Weighted clusters for the transverse-field Ising ferromagnet on the stacked Lieb lattice, J = (−1, −1, −1), h = 5

Spins 1/2 with Pauli matrices X, Y, Z sit on the infinite stacked Lieb lattice (identical layers directly above each other). Its 3D cell has three sites (A, B1, B2), and B1(0,1,0) is B1 shifted by (0,1,0) cells. Each cell's seven bonds form three symmetry classes:
class 1, J₁ = −1: A–B1, A–B1(0,1,0), A–B2, A–B2(1,0,0) (in a layer, making sheets)
class 2, J₂ = −1: A–A(0,0,1) (between layers, making chains)
class 3, J₃ = −1: B1–B1(0,0,1), B2–B2(0,0,1) (between layers, making chains)
H = Σ J ZᵢZⱼ − h Σ Xᵢ counts each bond once, with h = 5. Bound the ground-state energy per site, e.

Bounds are rounded outwards (lower ones down, upper ones up). Unless stated otherwise, gaps and percentages come from the printed numbers.

Let z₁, z₂, z₃ be the means of ⟨ZZ⟩ over each class and x(A), x(B) those of ⟨X⟩ over each letter's sites. Then e = −(4/3)z₁ − (1/3)z₂ − (2/3)z₃ − (5/3)x(A) − (10/3)x(B). A site's X term anticommutes with its half of its bonds, of norm 3 at an A site and 2 at a B site. Their squares add, so e ≥ −(1/3)√(5² + 3²) − (2/3)√(5² + 2²) ≥ −5.5338.

Any state bounds e from above. These repeat a unit along the given cell vectors, perhaps with commuting or disjoint gates on top, so that interval arithmetic can evaluate them on the infinite lattice.
optimized unit | repeated by | e ≤
three unentangled spins | (1,0,0) (0,1,0) (0,0,1) | −5 + 10⁻⁶
three spins with 7 commuting gates exp(−iθSᶻSᶻ), one a bond, in local axes | (1,0,0) (0,1,0) (0,0,1) | −5.1132
one 15-site cluster | (1,0,0) (0,1,2) (0,1,−3) | −5.0753
one 15-site cluster joined by three 4-site and one 3-site gate | (1,1,−2) (1,0,1) (0,1,2) | −5.1105

For Anderson's cluster bound, spread one cell's total couplings, −4 for z₁, −1 for z₂, −2 for z₃, −5 for x(A) and −10 for x(B), over the matching terms in a cluster, to make an operator W. Averaged over its symmetry copies, ⟨W⟩ = 3e in the ground state, so e ≥ λ/3 for its lowest eigenvalue λ. The weights can be tuned, and other terms added with weights that cancel over equivalent places, since neither changes that average. These are five of 36 clusters tried with tuned weights, each the best trade-off of bound and simplicity in its size range, except III, picked as a weaker contrast:
I, a class-3 bond with four of its six neighbours: B1, B1(0,0,1), A(0,−1,0), A(0,−1,1), A, B1(0,0,−1)
II, B1 with its four neighbours and three further sites: B1, A(0,−1,0), A, B1(0,0,1), B1(0,0,−1), A(0,−1,1), A(0,−1,−1), B1(0,−1,0)
III, a class-2 bond with eight of its ten neighbours: A, A(0,0,1), B1, B2, B1(0,1,0), B1(0,0,1), B2(1,0,0), B2(0,0,1), B1(0,1,1), B2(1,0,1)
IV, a class-1 bond with its eight neighbours and one further site: A, B1, A(0,−1,0), B1(0,1,0), A(0,0,1), A(0,0,−1), B1(0,0,1), B1(0,0,−1), A(0,1,0), B2, B2(1,0,0)
V, a class-1 bond with its eight neighbours and three further sites: A, B1, A(0,−1,0), B1(0,1,0), A(0,0,1), A(0,0,−1), B1(0,0,1), B1(0,0,−1), A(0,1,0), B2, B2(1,0,0), B1(0,1,1), B1(0,1,−1)

The table has certified lower bounds on e, with the number of free weights in brackets. The gap is from a row's best bound to the best trial state's energy, relative to that energy's magnitude, 5.1132.
cluster | sites | bonds by class | equal weights | tuned weights | added pair terms | added three-site terms | gap | seconds
I | 6 | 3+1+2 | −5.2997 | −5.2102 (7) | −5.1901 (25) | −5.1897 (89) | 1.5% | 0.7
II | 8 | 5+2+2 | −5.2634 | −5.1777 (7) | −5.1693 (22) | −5.1692 (82) | 1.1% | 1
III | 10 | 8+1+4 | −5.2052 | none free | none free | none free | 1.8% | <0.1
IV | 11 | 8+2+2 | −5.2926 | −5.1568 (11) | −5.1429 (51) | not run | 0.58% | 13
V | 13 | 10+2+4 | −5.2514 | −5.1501 (7) | −5.1409 (28) | not run | 0.54% | 11
On V, tuned weights close 73% of the gap from −5.2514 and added pair terms 6.7%. The 8 sites of II beat the 10 of III by 0.036.

Number the sites of IV from 1 to 11. Each row's terms share its weight evenly.
for | terms | equal weight | mean in a ground state of that W | tuned weight
z₁ | 1–2 | −0.5 | 0.311 | −1.5
z₁ | 1–4 | −0.5 | 0.209 | −0.5
z₁ | 1–10, 1–11 | −1 | 0.202 | −0.9
z₁ | 2–3 | −0.5 | 0.224 | −0.8
z₁ | 4–9 | −0.5 | 0.192 | −0.1
z₁ | 5–7, 6–8 | −1 | 0.252 | −0.2
z₂ | 1–5, 1–6 | −1 | 0.320 | −1
z₃ | 2–7, 2–8 | −2 | 0.345 | −2
x(A) | 1 | −1 | 0.828 | −4.3
x(A) | 3 | −1 | 0.972 | −0.1
x(A) | 5, 6 | −2 | 0.923 | −0.6
x(A) | 9 | −1 | 0.981 | 0
x(B) | 2 | −5/3 | 0.844 | −7.4
x(B) | 4 | −5/3 | 0.961 | −0.5
x(B) | 7, 8 | −10/3 | 0.914 | −1.5
x(B) | 10, 11 | −10/3 | 0.979 | −0.6
Equal weights let x(B) be 0.844 on site 2 but 0.979 on the equivalent site 10. Tuning gives these two terms the weights −7.4 and −0.30, and both means become 0.961 in a mixture of the tuned W's lowest states. With these rounded weights, interval Cholesky factorization proves W ≥ −15.4718, so e ≥ −5.1573. The table's −5.1568 comes from a separate certificate, with the weights tuned to seven decimals.

That optimum still tells apart operators that the lattice makes equivalent. Added terms equalize the sets (a), (b) and (c) in turn, each the best of up to four tried, using six of the 40 further free weights.
set | added terms | mean just before its turn | weight
(a) | Y₁Y₇, Y₁Y₈ | −0.021 | 0.08
(a) | Y₂Y₅, Y₂Y₆ | −0.008 | 0.41
(a) | Y₃Y₇, Y₃Y₈ | −0.112 | −0.16
(a) | Y₄Y₅, Y₄Y₆ | −0.062 | −0.11
(a) | Y₅Y₁₀, Y₅Y₁₁, Y₆Y₁₀, Y₆Y₁₁ | −0.085 | −0.22
(b) | Z₂Z₄ | 0.060 | −0.07
(b) | Z₁₀Z₁₁ | 0.157 | 0.07
(c) | Z₂Z₁₀, Z₂Z₁₁ | 0.067 | −0.13
(c) | Z₄Z₁₀, Z₄Z₁₁ | 0.137 | 0.13
The 16 earlier weights are now −1.48, −0.48, −0.95, −0.98, −0.01, −0.1, −1, −2, −4.25, −0.3, −0.45, 0, −8.42, −0.13, −1.25, −0.2. With this rounding, W ≥ −15.4403, so e ≥ −5.1468, a gain of 0.0105. With unrounded weights, the three steps bring 69%, 12% and 19% of the gain. The table's −5.1429 comes from a separate certificate, with all 51 free weights tuned to seven decimals.

The best lower bound is the table's entry for V with added pair terms, whose certificate isn't printed. So −5.1409 ≤ e ≤ −5.1132, which is 0.1132 to 0.1409 below the unentangled state's −5. Quantum Monte Carlo on 1080 sites at temperature 1/10 gives an uncertified −5.1243 ± 0.0017.
uncertified mean | optimum of cluster V | best trial state | difference × coefficient in e
z₁ | 0.1416 | 0.0941 | 0.0633
z₂ | 0.1623 | 0.0928 | 0.0232
z₃ | 0.1438 | 0.0954 | 0.0323
x(A) | 0.9485 | 0.9728 | −0.0405
x(B) | 0.9664 | 0.9815 | −0.0503
The last column adds up to 0.0280, which differs from cluster V's gap of 0.0277 owing to rounding.

Retuning cluster IV, without added terms, at other values of h gives these bounds, beside some of its uncertified means:
h | e ≥ | x(A) | x(B)
2 | −2.7850 | 0.37 | 0.51
3 | −3.3817 | 0.67 | 0.77
4 | −4.2215 | 0.88 | 0.92
6 | −6.1222 | 0.97 | 0.98
7 | −7.1005 | 0.98 | 0.98
9 | −9.0744 | 0.99 | 0.99
Used as a trial state at another h, the original ground state has energy e + (−(1/3)x(A) − (2/3)x(B))(h − 5), which can't be below that row's bound. Since e ≤ −5.1132, h = 9 gives (1/3)x(A) + (2/3)x(B) ≤ (−9.0744 + 5.1132)/(−4) ≤ 0.991 and h = 4 gives (1/3)x(A) + (2/3)x(B) ≥ (−4.2215 + 5.1132)/1 ≥ 0.891.